How many s, p and d electrons does In⁴²⁺ have?

In⁴²⁺ (nitrogen-like indium) has 7 electrons and a fixed nucleus, with H = Σᵢ(−½∇ᵢ² − 49/rᵢ) + W (continuum, nonrelativistic, atomic units), where W sums 1/rᵢⱼ over 21 pairs. Let n count the electrons with orbital angular momentum l. Bound ⟨n⟩ in an exact ground state, of energy E.

Bounds are rounded outwards (lower ones down, upper ones up). The gap and percentages come from the printed numbers.

The Hartree–Fock determinant 1s² 2s² 2p³ ⁴S° gives E ≤ −3693.2. So for any number t, a lower bound L on H + tn gives, in the ground state, t⟨n⟩ ≥ L − E ≥ L + 3693.2. Smearing the 7 electrons to Gaussians of width s lowers their repulsion, and their difference from a screening charge (charges q shaped like exp(−r²/a²)) has a positive Coulomb energy. Dropping that square gives Onsager's inequality W ≥ Σᵢu(rᵢ) − D, with u(r) = maxₛ[Σq erf(r/√(a² + s²))/r − 1/(√(2π)s)] and D = ΣΣqq′/√(π(a² + a′²)). That leaves independent electrons, whose lowest levels we add up. At t = 0, (q, a) = (1.45, 0.03), (2.32, 0.072), (3.22, 0.14) gives D ≤ 226.34 (the unrounded sum of self-energies near 28.0, 29.8, 29.5 and cross terms near 48.7, 36.8, 53.5). At a few radii, with one term for each Gaussian and the smeared electron's self-energy last, adding the terms as rounded:

r | best s | u(r) | screened charge 49 − ru
0.02 | 0.024 | 39.0 + 33.7 + 25.4 − 16.6 = 81.5 | 47.4
0.05 | 0.034 | 25.6 + 29.0 + 24.2 − 11.7 = 67.1 | 45.6
0.1 | 0.056 | 14.1 + 20.4 + 21.0 − 7.1 = 48.4 | 44.2
0.2 | 0.11 | 7.2 + 11.2 + 14.3 − 3.6 = 29.1 | 43.2

Lower bounds on the filled levels of −½∇² − 49/r + u are 1s² −1124.25, 2s² −255.64, 2p³ −250.48, so E ≥ −3511.22 − 226.34 ≥ −3737.6. That gap, 44.4 or 1.2% of the upper bound's size, gets divided by t, so t can't be small, while a large t distorts the atom.

The term tn shifts every level of one l by t, so t > 0 bounds the count from below and t < 0 from above. Each time the screening is refitted and the levels are refilled. An l that the determinant leaves empty is only lowered. The table has the best t of a round series, and, if that gives information, a smaller and a larger one.

l | t | L | count
s | 300 | −3126.9 | ≥ 1.88
s | 700 | −2326.9 | ≥ 1.95
s | 1500 | −1817.6 | ≥ 1.25
s | −70 | −4017.6 | ≤ 4.64
s | −150 | −4349.0 | ≤ 4.38
s | −300 | −5349.7 | ≤ 5.53
p | 70 | −3527.6 | ≥ 2.36
p | 150 | −3299.0 | ≥ 2.62
p | 300 | −3297.4 | ≥ 1.31
p | −300 | −5226.9 | ≤ 5.12
p | −700 | −7226.9 | ≤ 5.05
p | −1500 | −12317.6 | ≤ 5.75
d | −70 | −3737.6 | ≤ 0.64
d | −150 | −3741.5 | ≤ 0.33
d | −300 | −4476.9 | ≤ 2.62

With the s levels lowered by 150, (q, a) = (1.68, 0.032), (2.67, 0.096), (2.62, 0.27) gives D ≤ 170.79 and, per electron, the lower bounds 1s² −1286.93, 2s² −412.07, 3s² −261.06, 2p −258.06, so H + tn ≥ −4178.18 − 170.79 ≥ −4349.0. Compared with t = 0, the filling has 2 more in 3s, with 2 fewer in 2p. Hence the s count is ≤ (−4349.0 + 3693.2)/(−150) ≤ 4.38.

With the p levels raised by 150, (q, a) = (1.68, 0.032), (2.67, 0.096), (2.63, 0.27) gives D ≤ 171.04 and, per electron, the lower bounds 1s² −1136.89, 2s² −262.03, 3s² −111.03, 2p −108.02, so H + tn ≥ −3127.92 − 171.04 ≥ −3299.0. Compared with t = 0, the filling has 2 more in 3s, with 2 fewer in 2p. Hence the p count is ≥ (−3299.0 + 3693.2)/150 ≥ 2.62.

With the d levels lowered by 150, (q, a) = (1.57, 0.032), (2.18, 0.086), (3.2, 0.2) gives D ≤ 179.44 and, per electron, the lower bounds 1s² −1135.58, 2s² −260.64, 2p³ −256.53, so H + tn ≥ −3562.03 − 179.44 ≥ −3741.5. The filling is that of t = 0. Hence the d count is ≤ (−3741.5 + 3693.2)/(−150) ≤ 0.33.

Taking the best rows, and that each count lies between 0 and 7:

l | determinant | certified
s | 2 + 2 | 1.95 to 4.38
p | 3 | 2.62 to 5.05
d | 0 | 0.00 to 0.33

The lower bounds account for 4.57 of the 7 electrons, or 65%. The table shows a positive mean count for s and p, and leaves that open for d.